Weighted clusters for the spin-1 bilinear-biquadratic model on the J₁–J₂ honeycomb lattice, J = (1, 0.3), b = −2

Spins 1 sit on the infinite J₁–J₂ honeycomb lattice. Its 2D cell has two sites (A1, A2), and A2(−1,0) is A2 shifted by (−1,0) cells. Each cell's nine bonds form two symmetry classes:
class 1, J₁ = 1: A1–A2, A1–A2(−1,0), A1–A2(0,−1) (first neighbours, making a connected net)
class 2, J₂ = 0.3: A1–A1(1,0), A1–A1(0,1), A1–A1(1,−1), A2–A2(1,0), A2–A2(0,1), A2–A2(1,−1) (second neighbours, making separate nets)
H = Σ J [Sᵢ·Sⱼ + b (Sᵢ·Sⱼ)²] counts each bond once, with b = −2 and ħ = 1. Bound the ground-state energy per site, e.

Bounds are rounded outwards (lower ones down, upper ones up), and a tiny safety margin can shift even round values. Gaps and percentages come from the printed numbers.

Let c₁, c₂ be the means of ⟨S·S⟩ over each class and q₁, q₂ those of ⟨(S·S)²⟩ over each class. Then e = 1.5 c₁ + 0.9 c₂ − 3q₁ − 1.8 q₂. One bond has S·S = −2, −1, 1 at total spin 0, 1, 2, with levels −10, −3, −1 in class 1; −3, −0.9, −0.3 in class 2. Term by term, e ≥ −(3/2) × 10 − 3 × 3 = −24.0000.

Any state bounds e from above. These repeat a unit along the given cell vectors, perhaps with commuting or disjoint gates on top, so that interval arithmetic can evaluate them on the infinite lattice.
optimized unit | repeated by | e ≤
two unentangled spins | (1,0) (0,1) | −9.6 + 10⁻⁶
one 10-site and one 8-site cluster | (4,−5) (1,1) | −10.9049
two 10-site clusters joined by five 3-site gates | (3,2) (2,−2) | −11.2795

For Anderson's cluster bound, spread one cell's total couplings, 3 for c₁, 1.8 for c₂, −6 for q₁ and −3.6 for q₂, over the matching terms in a cluster, to make an operator W. Averaged over its symmetry copies, ⟨W⟩ = 2e in the ground state, so e ≥ λ/2 for its lowest eigenvalue λ. The weights can be tuned, and other terms added with weights that cancel over equivalent places, since neither changes that average. These are six of 42 clusters tried with tuned weights, each the best trade-off of bound and simplicity in its size range, except III, picked as a weaker contrast:
I, A1 with three of its nine neighbours: A1, A2, A2(−1,0), A2(0,−1)
II, a triangle with two of its 14 neighbours: A1, A2, A1(1,0), A1(0,1), A1(1,−1)
III, a class-2 triangle with three of its 15 neighbours: A1, A1(1,0), A1(1,−1), A2, A2(0,−1), A2(1,−1)
IV, a triangle with four of its 14 neighbours: A1, A2, A1(1,0), A1(0,1), A1(1,−1), A2(0,1), A2(−1,1)
V, A1 with seven of its nine neighbours: A1, A2, A2(−1,0), A2(0,−1), A1(−1,0), A1(0,−1), A1(1,−1), A1(−1,1)
VI, A1 with its nine neighbours: A1, A2, A2(−1,0), A2(0,−1), A1(1,0), A1(−1,0), A1(0,1), A1(0,−1), A1(1,−1), A1(−1,1)

The table has certified lower bounds on e, with the number of free weights in brackets. The gap is from a row's best bound to the best trial state's energy, relative to 4.8795, that state's depth below the infinite-temperature energy −6.4.
cluster | sites | bonds by class | equal weights | tuned weights | added pair terms | added four-site terms | gap | seconds
I | 4 | 3+3 | −14.4001 | none free | none free | none free | 64% | <0.1
II | 5 | 3+5 | −13.6107 | −13.1330 (6) | none free | −13.1330 (7) | 38% | 0.1
III | 6 | 6+6 | −13.2842 | none free | none free | none free | 41% | 0.1
IV | 7 | 5+8 | −13.2127 | −12.3129 (12) | −12.2376 (14) | −12.2373 (23) | 20% | 0.8
V | 8 | 7+10 | −12.8100 | −12.0219 (16) | −11.9000 (20) | −11.8928 (53) | 13% | 7
VI | 10 | 9+15 | −12.7493 | −11.8563 (8) | none free | not run | 12% | 19
On VI, tuned weights close 61% of the gap from −12.7493 and added pair terms none. The 5 sites of II beat the 6 of III by 0.1512.

Number the sites of VI from 1 to 10. Each row's terms share its weight evenly.
for | terms | equal weight | mean in a ground state of that W | tuned weight
c₁ | 1–2, 1–3, 1–4 | 1 | −0.402 | 2.71
c₁ | 2–5, 2–7, 3–6, 3–10, 4–8, 4–9 | 2 | −0.945 | 0.29
c₂ | 1–5, 1–6, 1–7, 1–8, 1–9, 1–10 | 0.72 | −0.132 | 1.37
c₂ | 2–3, 2–4, 3–4 | 0.36 | −0.136 | −0.72
c₂ | 5–7, 6–10, 8–9 | 0.36 | 0.069 | 1.3
c₂ | 5–9, 6–8, 7–10 | 0.36 | −0.795 | −0.15
q₁ | 1–2, 1–3, 1–4 | −2 | 2.192 | −3.27
q₁ | 2–5, 2–7, 3–6, 3–10, 4–8, 4–9 | −4 | 2.782 | −2.73
q₂ | 1–5, 1–6, 1–7, 1–8, 1–9, 1–10 | −1.44 | 2.003 | −3.2
q₂ | 2–3, 2–4, 3–4 | −0.72 | 1.715 | −1.87
q₂ | 5–7, 6–10, 8–9 | −0.72 | 1.858 | 1.56
q₂ | 5–9, 6–8, 7–10 | −0.72 | 2.542 | −0.09
Equal weights let q₁ be 2.192 on 1–2 but 2.782 on the equivalent 2–5. Tuning gives these two terms the weights −1.1 and −0.46, and both means become 2.491 in a mixture of the tuned W's lowest states. For total Sᶻ = 1, 2, 3, 4, 5, W's lowest levels are −23.7144, −23.7144, −23.7144, −23.3883, −22.9349, and no other sector goes below the least of them. With these rounded weights, interval Cholesky factorization proves W ≥ −23.7145, so e ≥ −11.8573. The table's −11.8563 comes from a separate certificate, with the weights tuned to seven decimals.

The best lower bound is the table's entry for VI with tuned weights, whose certificate isn't printed. So −11.8563 ≤ e ≤ −11.2795, which is 1.6795 to 2.2563 below the unentangled state's −9.6.
uncertified mean | optimum of cluster VI | best trial state | difference × coefficient in e
c₁ | −0.6139 | −0.5801 | 0.0507
c₂ | −0.0300 | 0.0169 | 0.0422
q₁ | 2.4915 | 2.4102 | 0.2439
q₂ | 1.9077 | 1.7745 | 0.2398
The last column adds up to 0.5766, which differs from cluster VI's gap of 0.5768 owing to rounding.

Retuning cluster V, without added terms, at other values of b gives these bounds, beside its uncertified means:
b | e ≥ | c₁ | c₂ | q₁ | q₂
−3.5 | −20.3422 | −0.54 | −0.11 | 2.47 | 2.05
−3 | −17.5664 | −0.55 | −0.10 | 2.48 | 2.04
−2.5 | −14.7924 | −0.56 | −0.10 | 2.48 | 2.02
−1.5 | −9.2578 | −0.61 | −0.07 | 2.50 | 1.96
−1 | −6.5091 | −0.67 | −0.04 | 2.51 | 1.89
0 | −1.3724 | −0.87 | −0.08 | 1.95 | 1.36
Used as a trial state at another b, the original ground state has energy e + (1.5 q₁ + 0.9 q₂)(b + 2), which can't be below that row's bound. Since e ≤ −11.2795, b = 0 gives 1.5 q₁ + 0.9 q₂ ≥ (−1.3724 + 11.2795)/2 ≥ 4.953 and b = −3.5 gives 1.5 q₁ + 0.9 q₂ ≤ (−20.3422 + 11.2795)/(−1.5) ≤ 6.042.